Rotational levels of ¹⁴N³²S⁻ up to J = 80

For the ³Σ⁻ state of ¹⁴N³²S⁻, with electron spin ignored, let ρ = r/(1.59 Å) > 0 be the scaled bond length and z = 1 − 1/ρ. At rotational quantum number J, in cm⁻¹,

H_J = 0.6848(−d²/dρ² + J(J + 1)/ρ²) + V, V = 316700z² − 337000z³ − 57000z⁴ − 346000z⁵ + 4200000z⁶.

The constant B = 0.6848 belongs to the reduced mass 9.738 u. V was fitted to B3LYP/def2-TZVPPD energies from 1.38 to 1.96 Å (rms error 3 cm⁻¹ about its unrounded minimum) and made to keep a single well outside that range; the rounded numbers define H_J.

Bound the lowest eigenvalue E(J) for J ≤ 80, and the rotational constant B₀ = 0.6848⟨1/ρ²⟩ of the J = 0 state. All claims are about this model, not about experiment.

Bounds, including the coefficients of linear ones, the range of B₀'s percentage change and any figure marked "at least", are rounded outwards (lower ones down, upper ones up). Gaps and percentages come from the printed numbers.

By Sturm's theorem V ≥ 235570(z − 0.0003)² − 0.09 for all z < 1. The right side is Kratzer's potential, 235570/ρ² − 470998.7/ρ + 235428.6. Its 1/ρ² term joins the centrifugal one, leaving a Coulomb problem at any J. With g = 235570/0.6848 = 343998.248 and n = ½ + √(g + (J + ½)²),

E(J) ≥ 235570·0.9997²·(1 − g/n²) − 0.09.

At J = 0, n = 587.013851 and E ≥ 400.9; at J = 80, n = 592.512245 and E ≥ 4742.7. The curve 234000z², also under V and with its own g = 341705.607, gives a lower bound β on the next level when n is raised by 1.

Trial functions ρ^p exp(−bρ) have rational moments. For J = 0 take p = 679.8 and b = 678, so that (1359.6 − k)⟨zᵏ⁺¹⟩ = (3.6 − 2k)⟨zᵏ⟩ + k⟨zᵏ⁻¹⟩ and ⟨z⟩ = 0.00265, ⟨z²⟩ = 0.000739170, ⟨z³⟩ = 3.683×10⁻⁶, ⟨z⁴⟩ = 1.63×10⁻⁶, ⟨z⁵⟩ = 5.58×10⁻⁹ and ⟨z⁶⟩ = 5.98×10⁻⁹. The kinetic energy is 0.6848·678²/1358.6 = 231.703 and ⟨V⟩ = 234.095 − 1.241 − 0.093 − 0.002 + 0.025. The sum ε, rounded up below, is an upper bound, and with the variance σ² Temple's lower bound is ε − σ²/(β − ε).

J | Kratzer's bound | p | b | ε | σ² | β | Temple's bound
0 | 400.9 | 679.8 | 678 | 464.49 | 277 | 1196.4 | 464.10
20 | 687.3 | 679.4 | 677 | 750.54 | 276 | 1481.5 | 750.15
40 | 1515.1 | 677.2 | 673 | 1578.46 | 274 | 2305.6 | 1578.07
60 | 2873.1 | 673.15 | 666 | 2939.58 | 274 | 3657.3 | 2939.19
80 | 4742.7 | 669.25 | 658 | 4819.52 | 267 | 5518.1 | 4819.12

At J = 80 the gap between the bounds, relative to the rotational energy 4355, is 1.8% with Kratzer's curve (200 ms) and 0.0092% with Temple's (60 ms, given β). Mixing in the powers ρ^(p−2) to ρ^(p+2) gives [4819.41155, 4819.41179], or 5.5×10⁻⁶% (4 ms, given β, p and b), and with ρ^(p−4) to ρ^(p+4) the gap is 2.3×10⁻⁸% (7 ms). Those nine functions give 464.388827 ≤ E(0) ≤ 464.388828, 750.431748 ≤ E(20) ≤ 750.431749, 1578.355034 ≤ E(40) ≤ 1578.355035, 2939.479365 ≤ E(60) ≤ 2939.479366 and 4819.411758 ≤ E(80) ≤ 4819.411759.

H_J is linear in λ = J(J + 1), so E is a minimum of linear functions and concave in λ. It lies above the chord from λ = 0 to 6480, and below the line given by the J = 0 trial function, whose ⟨1/ρ²⟩ is 1356²/(1359.6·1358.6). For all 81 values of J at once,

464.388 + 0.672071λ ≤ E(J) ≤ 464.49 + 0.68168λ.

At J = 40 (λ = 1640) this reads 1566.58444 ≤ E ≤ 1582.4452. The chord loses 12 there, against 63 for Kratzer's curve.

B₀ is the slope at λ = 0, so it lies between the slopes of the chords on either side. The operator is just as well defined for the unphysical λ = ±¼. Thirteen functions give E ≥ 464.218408671 at λ = −¼, E ≤ 464.388827875 at 0 and E ≥ 464.559246892 at ¼, so 0.68167606 ≤ B₀ ≤ 0.68167682. Zero-point motion thus changes the rotational constant of ¹⁴N³²S⁻ by −0.4562% to −0.4560%. Dunham's first-order estimate, with ω = 2√(0.6848·316700) and a₁ = −337000/316700 − 2, is B + 3B²(1 + a₁)/ω = 0.68168224, too high by at least 5.4×10⁻⁶.

Concavity also makes the rigid rotor E(0) + B₀λ an upper bound. Its certified excess, beside the usual centrifugal estimate (0.6848²/316700)λ², is:

J | excess | estimate
20 | [0.26102, 0.26135] | 0.261203
40 | [3.9825, 3.9838] | 3.98260
60 | [19.8438, 19.8467] | 19.83543
80 | [62.2379, 62.2429] | 62.1770

At J = 80 the estimate is too low by at least 0.060.

Gaps and ratios use the printed bounds unless stated. Intermediate decimals and uncertified values are each rounded from full precision.